Casimir inequalities for a spin-(½, ½, ½, 2) Heisenberg strip with four sites, one triangle, one square and one pendant spin per cell

Each cell n ∈ ℤ has spins aₙ, bₙ, cₙ and dₙ of lengths ½, ½, ½ and 2 (ħ = 1), and

H = Σₙ [aₙ·bₙ + bₙ·cₙ + aₙ·cₙ − bₙ·dₙ + bₙ·bₙ₊₁ + cₙ·aₙ₊₁].

Bound the ground-state energy per cell, e, in exact rationals by adding angular momenta.

Bounds and percentage ranges are rounded outwards (lower ends down, upper ends up), but a fraction's decimal after ≈ is rounded to the nearest. The gap and percentages come from the printed bounds.

Averaged over n, let x = ⟨aₙ·bₙ + bₙ·cₙ⟩/2, y = ⟨aₙ·cₙ⟩, z = ⟨bₙ·dₙ⟩, u = ⟨bₙ·bₙ₊₁⟩ and v = ⟨cₙ·aₙ₊₁⟩, so that e = 2x + y − z + u + v. A block here is two groups of spins, with one coupling inside each and one between them. The pairs in a group of total length A add up to [A(A + 1) − Σs(s + 1)]/2, and groups of lengths A ≥ B have a scalar product in [−B(A + 1), AB]. A block's lowest level, averaged over its images under the lattice's symmetries, is a linear inequality on the means, and a linear program combines these.

Single bonds give x ≥ −3/4, y ≥ −3/4, z ≤ 1, u ≥ −3/4 and v ≥ −3/4, so e ≥ −3/2 − 3/4 − 1 − 3/4 − 3/4 = −19/4 = −4.75.

Blocks of three spins:
- (a₁ + b₁ + c₁)² ≥ 3/4 (spin ½ or more) puts its three pairs' sum at or above (3/4 − 3×3/4)/2, so 2x + y ≥ −3/4 (the last optimum had −9/4).
- b₂·(b₁ + b₃) ≥ −½×(1 + 1), so u ≥ −1/2 (was −3/4).
Then e = (2x + y) − z + u + v ≥ −3/4 − 1 − 1/2 − 3/4 = −3. An optimal point is x = −1/4, y = −1/4, z = 1, u = −1/2, v = −3/4. Such blocks of four, five or six gain nothing in x, y, z, u and v alone.

Bring in the uncoupled p = ⟨bₙ·aₙ₊₁ + cₙ·bₙ₊₁⟩/2 and q = ⟨aₙ·aₙ₊₁ + cₙ·cₙ₊₁⟩/2, which must cancel in the end:
- With a₁ + b₁ + a₂ of length ½ or 3/2, 3 c₁·(a₁ + b₁ + a₂) + a₁·b₁ + a₁·a₂ + b₁·a₂ is at least −9/4 − 3/4 = −3 or −15/4 + 3/4 = −3, so 4x + 3y + 3v + p + q ≥ −3.
- b₂·(b₁ + a₂ + b₃) ≥ −½×(3/2 + 1), so x + 2u ≥ −5/4.
- With a₁ + b₁ of length 0 or 1, −2 a₂·(a₁ + b₁) + a₁·b₁ is at least 0 − 3/4 = −3/4 or −1 + 1/4 = −3/4, so x − 2p − 2q ≥ −3/4.
Then e = (1/3)(4x + 3y + 3v + p + q) + (1/2)(x + 2u) + (1/6)(x − 2p − 2q) − z ≥ −1 − 5/8 − 1/8 − 1 = −11/4 = −2.75. An optimal point is x = −1/4, y = −1/8, z = 1, u = −1/2, v = −5/8, p = 1/8, q = 1/8.

Bring in the uncoupled r = ⟨aₙ·bₙ₊₁ + bₙ·cₙ₊₁⟩/2 and t = ⟨bₙ·bₙ₊₂⟩, which must cancel in the end:
- With b₁ + a₂ + c₂ + b₃ of length 0, 1 or 2, 4 b₂·(b₁ + a₂ + c₂ + b₃) + b₁·a₂ + b₁·c₂ + b₁·b₃ + a₂·c₂ + a₂·b₃ + c₂·b₃ is at least 0 − 3/2 = −3/2, −4 − 1/2 = −9/2 or −6 + 3/2 = −9/2, so 8x + y + 8u + 2p + 2r + t ≥ −9/2.
- With a₁ + c₁ of length 0 or 1, −2 b₂·(a₁ + c₁) + a₁·c₁ is at least 0 − 3/4 = −3/4 or −1 + 1/4 = −3/4, so y − 2p − 2r ≥ −3/4.
- b₁·b₃ ≤ ½×½, so t ≤ 1/4.
Then e = (1/10)(8x + y + 8u + 2p + 2r + t) + (4/15)(4x + 3y + 3v + p + q) + (2/15)(x − 2p − 2q) + (1/10)(y − 2p − 2r) − z + (1/5)u + (1/5)v − (1/10)t ≥ −9/20 − 4/5 − 1/10 − 3/40 − 1 − 1/10 − 3/20 − 1/40 = −27/10 = −2.7. An optimal point is x = −3/20, y = −3/20, z = 1, u = −1/2, v = −3/4, p = 3/20, q = 3/20, r = 3/20, t = 1/4.

All two-group blocks of up to six among nine consecutive spins (ordered a₁, b₁, c₁, d₁, a₂, …), with 22 unknowns, stay at −27/10. The uncoupled p, q, r and t were picked with hindsight, by trying subsets of the means in this program's certificate.

From above, take products of blocks in which two groups at full length are coupled to their least total spin. The projection theorem gives the moments, and a bond between blocks has their product. Periods of 1 and 2 cells were searched.
- Single spins, repeated every two cells: point a₁, c₁, b₂, d₂ up and b₁, d₁, a₂, c₂ down. Then x = −1/4, y = 1/4, z = 1, u = −1/4 and v = −1/4, so e ≤ −7/4 = −1.75.
- Pairs, repeated every two cells: couple c₁ with a₂ to a singlet, so that ⟨c₁·a₂⟩ = −3/4; point a₁, b₂, d₂ up and b₁, d₁, c₂ down. Then x = (−2×1/4 + 2×0)/4 = −1/8, y = 0, z = 1, u = −1/4 and v = (−3/4 − 1/4)/2 = −1/2, so e ≤ −2.
- Up to five spins, repeated every two cells: couple c₁ with a₂ to a singlet, so that ⟨c₁·a₂⟩ = −3/4; couple b₂ + d₂ + a₃ (spin 3) with c₂ to total spin 5/2, pointing up, so that, for example, ⟨c₂·d₂⟩ = −4/3, ⟨b₂·c₂⟩ = −1/3, ⟨dᶻ₂⟩ = 40/21, ⟨bᶻ₂⟩ = 10/21 and ⟨cᶻ₂⟩ = −5/14; point b₁, d₁ down. Then x = (−5/21 + 2×0 − 1/3)/4 = −1/7, y = 0, z = 1, u = −5/21 and v = (−3/4 − 1/3)/2 = −13/24, so e ≤ −347/168 ≈ −2.0655.

Numerically, weighted clusters of 10 spins certify e ≥ −2.430 (0.5 s for the best cluster tried), and a matrix-product state of bond dimension 32 certifies e ≤ −2.349 (2 s). The gap between the rational bounds −27/10 and −347/168 is 0.635, about 27% of |e| ≈ 2.349. By the numerical bounds, the rational lower bound's own error is 42 to 56% of that gap.

The matrix-product state has x = −0.176, y = −0.113, z = 0.955, u = −0.316, v = −0.614, p = 0.131, q = 0.077, r = 0.087 and t = 0.205 (uncertified). Its excess over −27/10 is the sum of each inequality's slack times its multiplier:

inequality | slack | multiplier | product
8x + y + 8u + 2p + 2r + t ≥ −9/2 | 1.092 | 1/10 | 0.109
4x + 3y + 3v + p + q ≥ −3 | 0.323 | 4/15 | 0.086
x − 2p − 2q ≥ −3/4 | 0.158 | 2/15 | 0.021
y − 2p − 2r ≥ −3/4 | 0.201 | 1/10 | 0.020
z ≤ 1 | 0.045 | 1 | 0.045
u ≥ −1/2 | 0.184 | 1/5 | 0.037
v ≥ −3/4 | 0.136 | 1/5 | 0.027
t ≤ 1/4 | 0.045 | 1/10 | 0.005

These products, from the rounded means, add up to 0.350.